Sum-rule bounds on the Van Vleck susceptibility of HSOH

HSOH is a chain H–S–O–H′ with dihedral angle τ (0° is cis), with z pointing from S to O and H in the yz plane on the +y side. It has S–H = 1.36 Å, S–O = 1.69 Å, O–H′ = 0.97 Å, ∠HSO = 99°, ∠H′OS = 107° and τ = 92°. Ĥ is the Coulomb Hamiltonian of 8 electrons (18 more are frozen) in 8 orbitals: 10a² 11a² 12a² 13a² of Hartree–Fock (RHF) in aug-cc-pVDZ, and the 4 virtual combinations spanning their coupled response to a magnetic field along y. Its rounded integrals define a finite-basis problem, not the continuum one. Energies are in Eh, with totals counted from E(RHF) = −473.536 Eh. The Fock levels are 10a −0.617 (54% on O), 11a −0.566 (72% on O), 12a −0.468 (43% on S), 13a −0.379 (92% on S), v₁ 0.158, v₂ 0.383, v₃ 0.785 and v₄ 1.117. Percentages are uncertified weights of orbitals on atoms and, below, of vectors in excitations i → a of the RHF determinant (only the largest are listed).

ψ is the lowest of 1764 ¹A states (in C₁). An excited state n, at ω above it, has strength s = |⟨n|L_y|ψ⟩|², with the electrons' angular momentum taken about the centre of nuclear charge. Bound ξ_yy = ½Σs/ω in atomic units, from the sums m_k = Σsωᵏ, which are expectation values in ψ, and a sharp floor under ω. Bounds are rounded outwards. Widths are taken from the printed bounds; other table entries, intermediate steps and diagnostics use unrounded values.

L_y takes ψ into 1763 excited ¹A states, as 19% 13a → v₁, 17% 11a → v₄ and 17% 10a → v₃. The lowest (98% 13a → v₁) has ω ≥ Δ = 0.253. Both ψ and Δ come from an untimed diagonalization, and are then verified. The sums are m₀ = 11.9964, m₁ = 11.0895, m₂ = 12.2639 and m₃ = 14.6549. Putting every ω at Δ gives Unsöld's ξ_yy ≤ ½m₀/Δ = 5.9982/0.253 ≈ 23.8. The mean is a₁ = m₁/m₀ = 0.92440, so by convexity ξ_yy ≥ 5.9982/0.92440 ≈ 6.48. With the variance b₁² = m₂/m₀ − a₁² ≈ 0.16778, the worst case is a 2×2 matrix with elements a₁, b₁ and a* that has one level at Δ. That needs a* = 0.253 + 0.16778/(0.92440 − 0.253) ≈ 0.5029, so ξ_yy ≤ 5.9982/(0.92440 − 0.16778/0.5029) ≈ 10.16. From m₃ the true element is a₂ ≈ 0.7242, and 5.9982/(0.92440 − 0.16778/0.7242) ≈ 8.65 is a lower bound again. In general the sums through m_2k fix k Lanczos steps, and ξ_yy = ½m₀/(a₁ − b₁²/(a₂ − b₂²/…)). As the derivatives of 1/ω alternate in sign, this is too low when cut off after a_k (Gauss), and too high when closed by the a* that puts a pole at Δ (Radau):
k | a_k | b_k | a* | ξ_yy ≥ | ≤ | width/middle
1 | 0.9244 | 0.4096 | 0.5029 | 6.48 | 10.16 | 44%
2 | 0.7242 | 0.3296 | 0.7441 | 8.65 | 9.46 | 8.9%
3 | 1.117 | 0.6513 | 1.390 | 9.13 | 9.37 | 2.6%
4 | 1.832 | 0.7691 | 1.593 | 9.293 | 9.353 | 0.64%
5 | 2.248 | 1.033 | 1.884 | 9.331 | 9.349 | 0.19%
6 | 2.409 | 0.9579 | 1.999 | 9.3436 | 9.3478 | 0.045%
7 | 2.710 | 1.152 | 2.119 | 9.3464 | 9.3476 | 0.013%

The 7 steps take 20 ms. At k = 2, Gauss puts the rounded strengths 4.57 at 0.403 and 7.42 at 1.246, and Radau 2.45 at 0.253, 4.28 at 0.813 and 5.27 at 1.327. The uncertified spectrum's main lines are 2.19 at 0.253 (98% 13a → v₁), 1.65 at 0.576 (95% 12a → v₂) and 2.76 at 1.246 (74% 12a → v₄). Radau's pole at Δ gives 51% of its bound, and the real level 46% of ξ_yy. The upper side has 14% of the unrounded slack.

For comparison, coupled Hartree–Fock with all electrons and all of aug-cc-pVDZ gives ξ_yy = 14.2 (uncertified).

Changing S–O from 1.69 Å, with new orbitals:
S–O | Δ | m₀ | a₁ | b₁ | ξ_yy at k = 1 | at k = 7
1.50 Å | 0.256 | 10.55 | 0.8839 | 0.469 | [5.96, 10.13] | [9.2840, 9.2860]
2.00 Å | 0.183 | 14.01 | 0.9895 | 0.369 | [7.07, 11.62] | [10.5268, 10.5311]
2.30 Å | 0.100 | 15.79 | 1.037 | 0.348 | [7.60, 15.52] | [13.362, 13.384]
2.70 Å | 0.038 | 17.37 | 1.051 | 0.331 | [8.26, 28.85] | [21.34, 21.49]

So ξ_yy rises at each step from 1.50 Å to 2.70 Å.